Two electrons in CH₃⁷⁺, with neighbouring nuclei 0.8 bohr apart

Nuclei of charges 6, 1, 1 and 1 are fixed with the last three 0.8 bohr from the first, in a plane at 120°. In atomic units and in the continuum, an electron has h = −∇²/2 − Σ Zₖ/rₖ. Bound the lowest level E of H = h₁ + h₂ + 1/r₁₂.

Final and intermediate bounds are rounded outwards (lower ones down, upper ones up). Gaps come from the printed bounds.

1. The united atom. Sharing the kinetic energy and the repulsion as 2/3, 1/9, 1/9, 1/9 makes H an average of ions of charge 9. Their bare ground state has ⟨r₁₂⟩ = 35/144, so Bazley's projection gives E ≥ −81 + min(144/35, 243/8) = −2691/35 ≥ −76.89.

2. The two lowest levels e₁ and e₂ of h. With K = (κ² − ∇²)/2, each 1/rₖ is K/κ on e^(−κrₖ) and at most K/(2κ) on its K-orthogonal complement (Coulomb Sturmians). In K's inner product their normalized overlap is S = (1 + κd)e^(−κd) at distance d. So h's nth level is at least −κ²/2 if Σ Zₖ + λₙ ≤ 2κ, where λₙ is the nth largest eigenvalue of SₖₗZₗ.
At κ = 7.51, S is at most 0.0173 (d = 0.8) and 0.0004 (d = 0.8√3), and λ₁ is at most the largest row sum with the weights 1, 0.021, 0.021, 0.021:
nucleus 1: 6 + 0.063·0.0173 ≤ 6.002
nuclei 2, 3 and 4: 1 + (6·0.0173 + 0.042·0.0004)/0.021 ≤ 5.944
As 9 + 6.002 ≤ 2·7.51, e₁ ≥ −7.51²/2 ≥ −28.21.
At κ = 5.01, S, rounded up by less than 0.001, is 0.091 and 0.008, and by interlacing λ₂ is at most the largest absolute row sum after removing nucleus 1:
nuclei 2, 3 and 4: 1 + 2·0.008 = 1.016
As 9 + 1.016 ≤ 2·5.01, e₂ ≥ −12.56. Without repulsion, E ≥ −2·28.21 = −56.42.

3. Projecting on the unknown orbital. With Δ = e₂ − e₁, the dipole sum rule limits each coordinate's variance in h's ground state to 1/(2Δ), so ⟨r₁₂⟩ ≤ √(3/Δ) for two electrons in it. Bazley's bound 2e₁ + min(√(Δ/3), Δ) rises with both levels, so their lower bounds may stand in.
E ≥ −2·28.21 + min(√(15.65/3), 15.65) ≥ −54.14.

4. A trial state. Put both electrons in e^(−s) at nucleus 1, with s = 5.7r. Its kinetic energy is (1/2)·5.7², its self-repulsion is (5/8)·5.7, and its potential is 5.7·v(s), with v = 1/s − (1/s + 1)e^(−2s).
Charge 6 at the centre: v = 1.
Charge 3 at distance 0.8: s = 4.56 and v ≥ 0.21916.
So E ≤ 5.7² − 11.4·(6 + 3·0.21916) + (5/8)·5.7 ≤ −39.84.

Result: −54.14 ≤ E ≤ −39.84. Relative to the trial state's total binding, 39.84, the gaps are 93.0% (united atom), 41.6% (no repulsion) and 35.9% (sum rule). A Gaussian basis gives e₁ ≈ −21.75 and e₂ ≈ −8.17 (uncertified), with which step 3 would give −41.37.

Second case. Nuclei of charges 6, 1, 1 and 1 are fixed with the last three 1.1 bohr from the first, in a plane at 120°.

1. The united atom. As in the last case.

2. The two lowest levels e₁ and e₂ of h.
At κ = 7.51, S is at most 0.0024 (d = 1.1) and 0.0001 (d = 1.1√3), and λ₁ is at most the largest row sum with the weights 1, 0.01, 0.01, 0.01:
nucleus 1: 6 + 0.03·0.0024 ≤ 6.001
nuclei 2, 3 and 4: 1 + (6·0.0024 + 0.02·0.0001)/0.01 ≤ 2.441
As 9 + 6.001 ≤ 2·7.51, e₁ ≥ −7.51²/2 ≥ −28.21.
At κ = 5.01, S, rounded up by less than 0.001, is 0.027 and 0.001, and by interlacing λ₂ is at most the largest absolute row sum after removing nucleus 1:
nuclei 2, 3 and 4: 1 + 2·0.001 = 1.002
As 9 + 1.002 ≤ 2·5.01, e₂ ≥ −12.56. Without repulsion, E ≥ −2·28.21 = −56.42.

3. Projecting on the unknown orbital. As in the last case.

4. A trial state. Put both electrons in e^(−s) at nucleus 1, with s = 5.7r. Its kinetic energy is (1/2)·5.7², its self-repulsion is (5/8)·5.7, and its potential is 5.7·v(s), with v = 1/s − (1/s + 1)e^(−2s).
Charge 6 at the centre: v = 1.
Charge 3 at distance 1.1: s = 6.27 and v ≥ 0.15948.
So E ≤ 5.7² − 11.4·(6 + 3·0.15948) + (5/8)·5.7 ≤ −37.80.

Result: −54.14 ≤ E ≤ −37.80. Relative to the trial state's total binding, 37.80, the gaps are 103% (united atom), 49.3% (no repulsion) and 43.2% (sum rule). A Gaussian basis gives e₁ ≈ −20.73 and e₂ ≈ −7.32 (uncertified), with which step 3 would give −39.35.

Third case. Nuclei of charges 6, 1, 1 and 1 are fixed with the last three 1.4 bohr from the first, in a plane at 120°.

1. The united atom. As in the last case.

2. The two lowest levels e₁ and e₂ of h.
At κ = 7.51, S is at most 0.0004 (d = 1.4) and 0.0001 (d = 1.4√3), and λ₁ is at most the largest row sum with the weights 1, 0.01, 0.01, 0.01:
nucleus 1: 6 + 0.03·0.0004 ≤ 6.001
nuclei 2, 3 and 4: 1 + (6·0.0004 + 0.02·0.0001)/0.01 ≤ 1.241
As 9 + 6.001 ≤ 2·7.51, e₁ ≥ −7.51²/2 ≥ −28.21.
At κ = 5.01, S, rounded up by less than 0.001, is 0.008 and 0.001, and by interlacing λ₂ is at most the largest absolute row sum after removing nucleus 1:
nuclei 2, 3 and 4: 1 + 2·0.001 = 1.002
As 9 + 1.002 ≤ 2·5.01, e₂ ≥ −12.56. Without repulsion, E ≥ −2·28.21 = −56.42.

3. Projecting on the unknown orbital. As in the last case.

4. A trial state. Put both electrons in e^(−s) at nucleus 1, with s = 5.7r. Its kinetic energy is (1/2)·5.7², its self-repulsion is (5/8)·5.7, and its potential is 5.7·v(s), with v = 1/s − (1/s + 1)e^(−2s).
Charge 6 at the centre: v = 1.
Charge 3 at distance 1.4: s = 7.98 and v ≥ 0.12531.
So E ≤ 5.7² − 11.4·(6 + 3·0.12531) + (5/8)·5.7 ≤ −36.63.

Result: −54.14 ≤ E ≤ −36.63. Relative to the trial state's total binding, 36.63, the gaps are 110% (united atom), 54.0% (no repulsion) and 47.8% (sum rule). A Gaussian basis gives e₁ ≈ −20.14 and e₂ ≈ −6.73 (uncertified), with which step 3 would give −38.17.